A wire network of eight cells at flux 1/5 per square

· · 1 2 · ·
3 3 1 4 5 6
· 7 1 8 8 ·

Equal digits mark the unit squares of one cell, and thin wires follow the cells' outlines. With f = 1/5 flux quanta per square, bound the lowest eigenvalue λ of (−i d/ds − a)², where a is the vector potential along a wire and junctions are Kirchhoff. In a superconductor, λ sets the Little–Parks shift of Tc.

Bounds are rounded outwards (lower ones down, upper ones up). Percentages come from the printed bounds.

From the picture's lower left corner, the junctions are at A(3, 3), B(2, 2), C(3, 2), D(4, 2), E(5, 2), F(1, 1), G(2, 1), H(3, 1), I(4, 1), J(5, 1), K(2, 0), L(3, 0). A ring of length P whose flux is δ from an integer costs at least (2πδ/P)². Share out each wire's kinetic energy among rings:

cells enclosed | wires | P | flux | level | share | share×level ≥
1 | AB AC BG CH GK HL KL | 8 | 3/5 | π²/100 | 1/2 | 0.0493
2 | AC AD CD | 4 | 1/5 | π²/100 | 1/3 | 0.0328
3 | BF BG FG | 6 | 2/5 | 4π²/225 | 1/3 | 0.0584
6 | EJ EJ′ | 4 | 1/5 | π²/100 | 1/3 | 0.0328
7 | FG FK GK | 4 | 1/5 | π²/100 | 1/2 | 0.0493
8 | HI HL IJ JL | 6 | 2/5 | 4π²/225 | 1/3 | 0.0584
2, 4 | AC AD CH DI HI | 6 | 2/5 | 4π²/225 | 1/6 | 0.0292
4, 5 | CD CH DE EJ HI IJ | 6 | 2/5 | 4π²/225 | 1/3 | 0.0584
5, 6 | DE DI EJ′ IJ | 6 | 2/5 | 4π²/225 | 1/6 | 0.0292
1, 2, 3, 4, 7 | AB AD BF DI FK HI HL KL | 14 | 8/5 | 4π²/1225 | 1/6 | 0.0053
1, 2, 4, 7, 8 | AB AD BG DI FG FK IJ JL KL | 14 | 8/5 | 4π²/1225 | 1/6 | 0.0053
1, 2, 3, 4, 5, 6, 7, 8 | AB AD BF DE EJ′ FK JL KL | 18 | 12/5 | 4π²/2025 | 1/6 | 0.0032

No wire's shares may exceed 1 in all, and each wire collects share×level from every ring through it. The phase θ is for later.

wire | cells beside it | ℓ | θ = 2πf∫x dy | share used | cost per probability
AB | 1 | 2 | −4π/5 | 1 | 0.0493 + 0.0053 + 0.0053 + 0.0032 = 0.0631
AC | 1, 2 | 1 | −6π/5 | 1 | 0.0493 + 0.0328 + 0.0292 = 0.1113
AD | 2 | 2 | −8π/5 | 1 | 0.0328 + 0.0292 + 0.0053 + 0.0053 + 0.0032 = 0.0758
BF | 3 | 4 | 0 | 2/3 | 0.0584 + 0.0053 + 0.0032 = 0.0669
BG | 1, 3 | 1 | −4π/5 | 1 | 0.0493 + 0.0584 + 0.0053 = 0.1130
CD | 2, 4 | 1 | 0 | 2/3 | 0.0328 + 0.0584 = 0.0912
CH | 1, 4 | 1 | −6π/5 | 1 | 0.0493 + 0.0292 + 0.0584 = 0.1369
DE | 5 | 1 | 0 | 2/3 | 0.0584 + 0.0292 + 0.0032 = 0.0908
DI | 4, 5 | 1 | −8π/5 | 2/3 | 0.0292 + 0.0292 + 0.0053 + 0.0053 = 0.0690
EJ | 5, 6 | 1 | −2π | 2/3 | 0.0328 + 0.0584 = 0.0912
EJ′ | 6 | 3 | −12π/5 | 2/3 | 0.0328 + 0.0292 + 0.0032 = 0.0652
FG | 3, 7 | 1 | 0 | 1 | 0.0584 + 0.0493 + 0.0053 = 0.1130
FK | 7 | 2 | −2π/5 | 1 | 0.0493 + 0.0053 + 0.0053 + 0.0032 = 0.0631
GK | 1, 7 | 1 | −4π/5 | 1 | 0.0493 + 0.0493 = 0.0986
HI | 4, 8 | 1 | 0 | 1 | 0.0584 + 0.0292 + 0.0584 + 0.0053 = 0.1513
HL | 1, 8 | 1 | −6π/5 | 1 | 0.0493 + 0.0584 + 0.0053 = 0.1130
IJ | 5, 8 | 1 | 0 | 1 | 0.0584 + 0.0584 + 0.0292 + 0.0053 = 0.1513
JL | 8 | 3 | −2π | 2/3 | 0.0584 + 0.0053 + 0.0032 = 0.0669
KL | 1 | 1 | 0 | 1 | 0.0493 + 0.0053 + 0.0053 + 0.0032 = 0.0631

The cheapest wire bounds the whole, so λ ≥ 0.0631, set by AB, FK and KL. From above, London's trial state has constant modulus. If its phase winds (1, 0, 0, 0, 0, 0, 0, 1) times around the cells, its loop currents 2πj obey Kirchhoff's equations, with lengths as resistances and winding − flux as the source:

8j₁ − j₂ − j₃ − j₄ − j₇ − j₈ = 1 − 3/5
−j₁ + 4j₂ − j₄ = −1/5
−j₁ + 6j₃ − j₇ = −2/5
−j₁ − j₂ + 4j₄ − j₅ − j₈ = −1/5
−j₄ + 4j₅ − j₆ − j₈ = −1/5
−j₅ + 4j₆ = −1/5
−j₁ − j₃ + 4j₇ = −1/5
−j₁ − j₄ − j₅ + 6j₈ = 1 − 2/5

Thus j ≈ (0.0320, −0.0539, −0.0713, −0.0474, −0.0558, −0.0640, −0.0598, 0.0881), and Σj×(right side) ≈ 0.15036. Times 4π², over the total length 29, this gives λ ≤ 0.2047. The windings (1, 0, 0, 0, 0, 0, 0, 0) give the next-lowest value, 0.2392.

Solving on each wire gives an exact count. The levels below k² number Σ⌊kℓ/π⌋ plus the negative pivots of the Hermitian matrix with diagonal Σ cot kℓ and off-diagonals −Σexp(iθ)/sin kℓ.

Here every kℓ is below π, so only the pivots count.

k | pivots, A to L | count
0.428 | 3.93, 2.47, 4.83, 5.23, 3.57, 2.45, 2.83, 4.71, 3.65, 1.02, 2.19, 0.0033 | 0
0.4281 | 3.93, 2.47, 4.83, 5.23, 3.57, 2.45, 2.83, 4.71, 3.64, 1.02, 2.19, −0.0019 | 1

The count gives 0.183184 ≤ λ ≤ 0.183270. The rings reach 34% of that upper bound, and London's exceeds it by 12%.

The three methods at this and other fields:

flux f | rings' bound, best shares | λ | London's bound | windings
1/16 | 0.0267 | 0.0462 to 0.0463 | 0.0472 | (0, 0, 0, 0, 0, 0, 0, 0)
1/8 | 0.0565 | 0.105 to 0.106 | 0.117 | (1, 0, 0, 0, 0, 0, 0, 0)
3/16 | 0.0738 | 0.175 to 0.176 | 0.202 | (1, 0, 0, 0, 0, 0, 0, 1)
1/5 | 0.0643 | 0.183184 to 0.183270 | 0.205 | (1, 0, 0, 0, 0, 0, 0, 1)
1/4 | 0.0685 | 0.194 to 0.195 | 0.231 | (1, 0, 1, 0, 0, 0, 0, 1)
3/8 | 0.0529 | 0.162 to 0.163 | 0.314 | (1, 0, 1, 1, 0, 0, 0, 1)
1/2 | 0.0862 | 0.165 to 0.166 | 0.362 | (2, 0, 1, 1, 0, 1, 0, 1)